Casimir bounds for a Heisenberg magnet on an infinite decorated chain of five sites per cell

Site i has spin sᵢ and spin vector Sᵢ (ħ = 1). H is the sum of h over all shifts of the site numbers by multiples of 5. Enclose the ground-state energy per cell, e₀, for
  (a) h = S₁·S₂ + S₁·S₄ + S₁·S₇ + S₂·S₃ + S₃·S₅ + S₃·S₉ + S₄·S₈, with all spins 1
  (b) h = S₁·S₂ + S₁·S₄ + S₁·S₇ + S₂·S₃ + S₃·S₅ + S₃·S₉ + S₄·S₈, with spin 1 on sites 1, 2, 4 and 5; 1/2 on site 3
  (c) h = S₁·S₂ + S₁·S₄ + S₁·S₇ + 2S₂·S₃ + 2S₃·S₅ + S₃·S₉ + 2S₄·S₈, with spin 1/2 on sites 1, 2 and 3; 1 on sites 4 and 5
  (d) h = S₁·S₂ + S₁·S₄ + S₁·S₇ + S₂·S₃ + S₃·S₅ + S₃·S₉ + S₄·S₈, with spin 2 on sites 1, 3 and 4; 1 on site 2; 3/2 on site 5

Bounds are rounded outwards (lower ones down, upper ones up). Percentages come from the rounded numbers as printed.

(a) Giving each term its own lowest eigenvalue, e₀ ≥ −14. Larger blocks can do better, and the addition of angular momenta solves some of them. Translates of a term count as the same term.

If the spins of two groups of sites add up to p ≥ q, the scalar product of their spin vectors is at least −q(p + 1). Allowing stars (a site with some of its neighbours), write h as the sum of the left sides in
  S₁·(S₂ + S₄ + S₇) ≥ −1·4 = −4
  S₈·(S₄ + S₇ + S₁₀ + S₁₄) ≥ −1·5 = −5
So e₀ ≥ −9. Allowing bipartite blocks (two groups with every bond between them) gains nothing.

For an upper bound, take the state, repeated every five sites, with
  S₄ + S₇ + S₁₀ (spin 3) and S₁ + S₈ (spin 2) coupled to spin 1 up, with scalar product −8 and ⟨S₁ᶻ⟩ = ⟨S₈ᶻ⟩ = −1/2, ⟨S₄ᶻ⟩ = ⟨S₇ᶻ⟩ = ⟨S₁₀ᶻ⟩ = 2/3
In a group of sites at its largest spin p, Sᵢ acts as sᵢ/p times the group's spin, and an inner bond gives sᵢsⱼ. The moments follow from a rule: if spins p and q are coupled to total spin S with Sᶻ = S, the first has the mean z component [S(S+1) + p(p+1) − q(q+1)]/(2S + 2). A bond between separate factors of the state gives ⟨Sᵢᶻ⟩⟨Sⱼᶻ⟩. This gives ⟨h⟩ = (−1/2)·(2/3) − 4/3 − 4/3 − 4/3 − 4/3 + (−1/2)·(2/3) − 4/3 = −22/3 ≤ −7.3333.

Hence −9 ≤ e₀ ≤ −7.3333, a gap of 23% of the trial energy's depth below the spectrum's mean (at 0).

(b) Term by term, e₀ ≥ −10.

Allowing stars, write h as the sum of the left sides in
  S₁·(S₂ + S₄ + S₇) ≥ −4
  S₈·(S₄ + S₇ + S₁₀ + S₁₄) ≥ −(1/2)·5 = −5/2
So e₀ ≥ −13/2 = −6.5. Allowing bipartite blocks gains nothing.

For an upper bound, take the state, repeated every ten sites, with
  S₁ and S₂ + S₄ + S₇ (spin 3) coupled to spin 2 down, with scalar product −4 and ⟨S₁ᶻ⟩ = 2/3, ⟨S₂ᶻ⟩ = ⟨S₄ᶻ⟩ = ⟨S₇ᶻ⟩ = −8/9
  S₅ + S₉ (spin 2) and S₃ coupled to spin 3/2 down, with scalar product −3/2 and ⟨S₃ᶻ⟩ = 3/10, ⟨S₅ᶻ⟩ = ⟨S₉ᶻ⟩ = −9/10
  S₁₀ᶻ = −1, S₆ᶻ = 1, S₈ᶻ = 1/2
Two cells give e₀ ≤ [−4/3 − 4/3 − 4/3 + (−8/9)·(3/10) − 3/4 − 3/4 + (−8/9)·(1/2) − 8/9 − 9/10 − 8/9 + (−8/9)·(1/2) + (1/2)·(−1) + (1/2)·(−8/9) + (−9/10)·(3/10)]/2 = −9493/1800 ≤ −5.2738.

Hence −6.5 ≤ e₀ ≤ −5.2738, a gap of 23% of the trial energy's depth below the spectrum's mean (at 0).

(c) Term by term, e₀ ≥ −9.

Allowing stars, write h as the sum of the left sides in
  S₁·(S₂ + S₄ + S₇) ≥ −(1/2)·3 = −3/2
  S₈·(S₄ + S₇ + S₁₀) ≥ −(1/2)·(7/2) = −7/4
  S₈·(S₄ + S₇ + S₁₀ + S₁₄) ≥ −(1/2)·(9/2) = −9/4
The shared terms add up: 1 + 1 = 2 for S₄·S₈, S₂·S₃, S₃·S₅. So e₀ ≥ −11/2 = −5.5. Allowing bipartite blocks gains nothing.

For an upper bound, take the state, repeated every five sites, with
  S₄ + S₇ + S₁₀ (spin 5/2) and S₁ + S₈ (spin 1) coupled to spin 3/2 up, with scalar product −7/2 and ⟨S₁ᶻ⟩ = ⟨S₈ᶻ⟩ = −3/10, ⟨S₄ᶻ⟩ = ⟨S₁₀ᶻ⟩ = 21/25, ⟨S₇ᶻ⟩ = 21/50
This gives ⟨h⟩ = (−3/10)·(21/50) − 7/10 − 7/20 + 2·(−7/20) + 2·(−7/10) + (−3/10)·(21/25) + 2·(−7/10) = −4.928.

Hence −5.5 ≤ e₀ ≤ −4.928, a gap of 12% of the trial energy's depth below the spectrum's mean (at 0).

(d) Term by term, e₀ ≥ −63/2.

Allowing stars, write h as the sum of the left sides in
  S₁·(S₂ + S₄ + S₇) ≥ −2·5 = −10
  S₈·(S₄ + S₇ + S₁₀ + S₁₄) ≥ −2·(15/2) = −15
So e₀ ≥ −25. Allowing bipartite blocks gains nothing.

For an upper bound, take the state, repeated every five sites, with
  S₁ᶻ = S₃ᶻ = 2, S₂ᶻ = −1, S₄ᶻ = −2, S₅ᶻ = −3/2
This gives ⟨h⟩ = 2·(−1) + 2·(−2) + 2·(−1) + (−1)·2 + 2·(−3/2) + 2·(−2) + (−2)·2 = −21.

Hence −25 ≤ e₀ ≤ −21, a gap of 19% of the trial energy's depth below the spectrum's mean (at 0).